Delsarte–Yudin and Cohn–Woo three-point bounds for 34 particles on the sphere S⁵ with the softened repulsion 1/(r² + 0.4)^(3/2)

N = 34 classical particles lie on the unit sphere in ℝ⁶, and r is the chord between two. The energy E sums 1/(r² + 0.4)^(3/2) over all 561 pairs, and E₀ is its minimum.

Bounds are rounded outwards (lower ones down, upper ones up). The percentages that pairs and triples leave or close come from the printed bounds.

With t = x·y = 1 − r²/2, a pair has f(t) = 1/(2.4 − 2t)^(3/2). The zonal polynomials of S⁵ are P₁ = t, P₂ = (6t² − 1)/5, P₃ = (8t³ − 3t)/5, P₄ = (80t⁴ − 48t² + 3)/35, P₅ = (24t⁵ − 20t³ + 3t)/7, … By the addition theorem, each structure factor S_k = 1 + (1/17) Σ_pairs P_k(t) is a sum of squares. For h = Σ c_k P_k,
E = 578 c₀ − 17 h(1) + Σ_pairs (f − h) + 17 Σ_(k≥1) c_k S_k,
so E₀ ≥ 578 c₀ − 17 h(1) if h ≤ f and c₁, c₂, … ≥ 0.

Where should h touch f? The uniform moments are ⟨t^j⟩ = 0, 1/6, 0, 1/16, 0, … If S₁ to S_m vanished, a particle's 33 partners would have Σ t^j = 34⟨t^j⟩ − 1 = −1, 14/3, −1, 9/8, −1, … up to j = m. Rule m, the Gauss or Radau quadrature for these sums, puts w partners at each root t of a polynomial. As f's derivatives are nonnegative, its Hermite interpolant there is an h ≤ f. Each has c_k ≥ 0, and proves E₀ ≥ 17 Σ w f. The last column is the rule's own 1 + Σ w P_(m+1)(t), which no real configuration can make negative. All entries are calculated from the unrounded t and w.
m | polynomial | t (w) | f(t) | lower bound | S_(m+1)
1 | 33t + 1 | −1/33 (33) | 0.2591 | 145.3 | −5.6
2 | (t + 1)(96t − 11) | −1 (4.29), 0.115 (28.71) | 0.1083, 0.3127 | 160.4 | −5.2
3 | 81t² + 15t − 11 | −0.473 (13.8), 0.287 (19.2) | 0.1634, 0.4055 | 170.72 | −0.70
4 | (t + 1)(88t² + 8t − 11) | −1 (0.57), −0.402 (14.74), 0.311 (17.68) | 0.1083, 0.1744, 0.4218 | 171.562 | 1.1
At m = 5, 56t³ + 120t² + 9t − 15 has a root outside (−1, 1). Rule 4 has S₆ = 3.1, S₇ = −0.15, S₈ = 0.67, S₉ = 0.71, S₁₀ = 1.8. Imposing S_k ≥ 0 up to k = 18 gives 171.573.

For an explicit h of degree 4, round the nodes to −1, −0.4, −0.4, 0.3, 0.3 (doubled where h is tangent). Calculated unrounded and shown to 6 decimals, f's divided differences are
order 0: 0.108348, 0.174693, 0.174693, 0.414087, 0.414087
order 1: 0.110575, 0.163775, 0.341991, 0.690144
order 2: 0.088666, 0.254595, 0.497362
order 3: 0.127638, 0.346809
order 4: 0.168594
h = 0.108348 + 0.110575(t + 1) + 0.088666(t + 1)(t + 0.4) + 0.127638(t + 1)(t + 0.4)² + 0.168594(t + 1)(t + 0.4)²(t − 0.3)
= 0.266719 + 0.33566t + 0.389223t² + 0.380528t³ + 0.168594t⁴
= 0.342126 + 0.478358 P₁ + 0.40865 P₂ + 0.23783 P₃ + 0.07376 P₄.
Here f − h = (t + 1)(t + 0.4)²(t − 0.3)² f⁽⁵⁾(ξ)/120 ≥ 0, h(1) = 1.54072 and E₀ ≥ 171.55.

Could real particles follow rule 4? Call its shells A, B, C. The polynomials ℓ_a = Σ ℓ_ak P_k that are 1 on shell a and 0 on the others are 0.0531 + 0.1159 P₁ + 1.0628 P₂, 0.3385 − 1.6159 P₁ − 1.9544 P₂, 0.6083 + 1.4999 P₁ + 0.8916 P₂. Sums of their products would be uniform averages, so a pair in shell c, at t, would carry 34 Σ ℓ_ak ℓ_bk P_k(t)/n_k − ℓ_a(1)δ_bc − ℓ_b(1)δ_ac triangles with the other sides a and b, where n_k = 1, 6, 20 counts harmonics. The table uses the unrounded t and ℓ, and takes each triangle on one of its sides.
ab on c | Gram determinant | count
AA on A | −4 | −0.524
AB on A | −1.965 | 1.374
AC on A | −0.475 | −1.275
BB on A | −0.646 | −4.406
BC on A | −0.008 | 17.774
CC on A | −0.387 | 1.185
BB on B | 0.386 | 4.373
BC on B | 0.681 | 9.54
CC on B | 0.567 | 7.45
CC on C | 0.77 | 10.434
The count is negative for AA on A, AC on A and BB on A. The count is positive, although a negative determinant forbids the triangle, for AB on A, BC on A and CC on A.

For three distinct particles x, y, z let u = x·y, v = x·z, p = y·z − uv and q = (1 − u²)(1 − v²). The zonal polynomials of the azimuths about x become Q₀ = 1, Q₁ = p, Q₂ = (5p² − q)/4, Q₃ = (7p³ − 3pq)/4, Q₄ = (21p⁴ − 14p²q + q²)/8, Q₅ = (33p⁵ − 30p³q + 5pq²)/8, … Averaged over triples, M_k[i, j] = 32⟨u^i v^j Q_k⟩ + ⟨u^(i+j) (1 − u²)^k⟩ is positive semidefinite, by the same addition theorem, and the Gram determinant requires q ≥ p². A semidefinite program adds this up to total degree D, and interval arithmetic verifies its bound.
D | moments | nearest shells t (w) with w > 0.06, uncertified | lower bound | seconds
8 | 40 | −1 (0.1), −0.88 (0.8), −0.39 (14.5), 0.31 (17.4), 0.52 (0.1) | 171.661 | 0.2
10 | 66 | −1 (0.2), −0.83 (0.8), −0.4 (12.6), −0.2 (2.2), 0.32 (17.1) | 171.755 | 1.1
12 | 101 | …, −0.78 (0.4), −0.56 (3.6), −0.33 (11.4), 0.17 (1.5), 0.33 (15.8) | 171.796 | 3.6
14 | 146 | …, −0.62 (2.3), −0.37 (11.4), −0.16 (1.5), 0.19 (2.5), 0.33 (14.7) | 171.829 | 6.9
16 | 203 | …, −0.43 (3.7), −0.32 (9.2), 0.13 (0.9), 0.27 (5.9), 0.35 (10.7) | 171.836 | 30

The best of 1000 numerical descents has, numerically, 5 kinds of site (12 + 8 + 8 + 4 + 2), with t from −0.98 to 0.544. Its verified energy gives 171.836 ≤ E₀ ≤ 172.100. Random positions average 203.88, so the correlation energy (the amount that the upper bound saves) is 31.78. Pairs alone leave 1.7% of the correlation energy. Triples close 16.7% of that at D = 8, 34.5% at D = 10, 42.3% at D = 12, 48.6% at D = 14 and 49.9% at D = 16, leaving 0.83%.

At D = 10 the gain over pairs (uncertified) falls to 85% without M₀, 16% without M₁, 41% without M₂ and 26% without M₃. It stays above 95% without any one of q ≥ p², M₄ and M₅. At D = 16, S₁ to S₈ are 0, 0.00076, 0, 0.054, 1.3, 2.5, 0.41, 0.59 in the relaxed optimum (where 0 means under 10⁻⁴) and 2.3×10⁻⁶, 0.0027, 0.0038, 0.073, 1.5, 2.2, 0.49, 0.65 in the trial. On the trial, the certificate's slack comes from penalized triangles (33%), M₃ (31%), M₁ (12%), M₂ (11%), M₄ (10%) and smaller terms (3%).